An exciton in a dielectric quantum well

Both carriers lie in the midplane of a slab of width L = 0.5, with 4 times its surroundings' permittivity, so v = 1/r + 2Σ 0.6ⁿ/√(r² + 0.25n²) over n ≥ 1. In excitonic units the relative motion in the continuum plane has H = −½∇² + V, with V = −v. Enclose E, the third level with angular momentum m = 0.

Bounds are rounded outwards (lower ones down, upper ones up), and coefficients so as to lower each tangent and raise the parabola. Gaps and percentages come from the printed numbers.

Near 0, v ≈ 1/r + 3.665, and far out v ≈ 4/r − 3.75/r³. Since V ≥ −4/r, the Coulomb level with two nodes, n = 5/2, gives E ≥ −4²/(2·2.5²) = −32/25. V is convex in 1/r, so it lies above its tangent at r = 2.1, −0.255 − 3.039/r. Hence E ≥ −0.255 − 3.039²/(2·2.5²) ≥ −0.994. V is concave in r², so it lies below the parabola −0.869 + 0.006318r² that touches at r = 6.7. Its frequency is ω = √0.012636, so E ≤ −0.869 + 5ω ≤ −0.306.

Some values, each from the unrounded v:
r | r·v | V | tangent | parabola
0.1 | 1.36 | −13.6 | −30.6 | −0.869
0.4 | 2.23 | −5.57 | −7.85 | −0.868
1 | 3.06 | −3.06 | −3.29 | −0.863
2 | 3.55 | −1.77 | −1.77 | −0.844
3 | 3.74 | −1.25 | −1.27 | −0.812
4 | 3.83 | −0.957 | −1.01 | −0.768
6 | 3.91 | −0.652 | −0.762 | −0.642
10 | 3.97 | −0.397 | −0.559 | −0.237
20 | 3.99 | −0.200 | −0.407 | 1.66

Temple's E ≥ ⟨H⟩ − variance/(ρ − ⟨H⟩) needs a floor ρ under all but three levels of m = 0. The tangent at r = 3.5, with n = 7/2, gives −0.091 − 3.473²/(2·3.5²) ≥ −0.584. That is used as ρ.

Lehmann's and Ritz's bounds from (1 + (α − 2)r)exp(−αr), with a geometric sequence of α chosen afresh in each row. The moments (uncertified) are Ritz's, and the variance is that of the mixture with the highest Temple bound. Gaps are relative to the binding at the best upper bound.
functions | first α | ratio | ⟨r⟩ | ⟨v⟩ | variance | lower | upper | gap/binding | seconds, given the α
3 | 1 | 1.2 | 4.07 | 1.26 | 0.0033 | −0.759 | −0.736 | 0.031 | 0.1
4 | 0.9 | 1.5 | 3.97 | 1.29 | 5.7e-4 | −0.7410 | −0.7372 | 0.0052 | 0.03
5 | 1 | 1.3 | 3.95 | 1.29 | 8.8e-5 | −0.73826 | −0.73768 | 7.9e-4 | 0.03
7 | 1 | 1.2 | 3.94 | 1.29 | 5.7e-6 | −0.737765 | −0.737727 | 5.2e-5 | 0.04
10 | 0.6 | 1.3 | 3.94 | 1.29 | 2.1e-7 | −0.7377310 | −0.7377296 | 1.9e-6 | 0.05
14 | 0.7 | 1.2 | 3.94 | 1.29 | 1.2e-9 | −0.7377296653 | −0.7377296578 | 1.0e-8 | 0.08

So −0.7377296653 ≤ E ≤ −0.7377296578. Half of the variance comes from r < 0.12 with three functions, and from r < 0.25 with 14. Relative to the binding energy, the earlier lower bounds fall short of the best upper one by 74% (Coulomb) and 35% (tangent).

Varying L:
L | tangent | parabola | lower | upper
0.175 | −1.199 | −0.317 | −0.91229 | −0.91222
0.35 | −1.081 | −0.312 | −0.80077 | −0.80075
0.5 | −0.994 | −0.306 | −0.73773 | −0.73772
0.7 | −0.902 | −0.299 | −0.67561 | −0.67559
1.4 | −0.696 | −0.269 | −0.54352 | −0.54351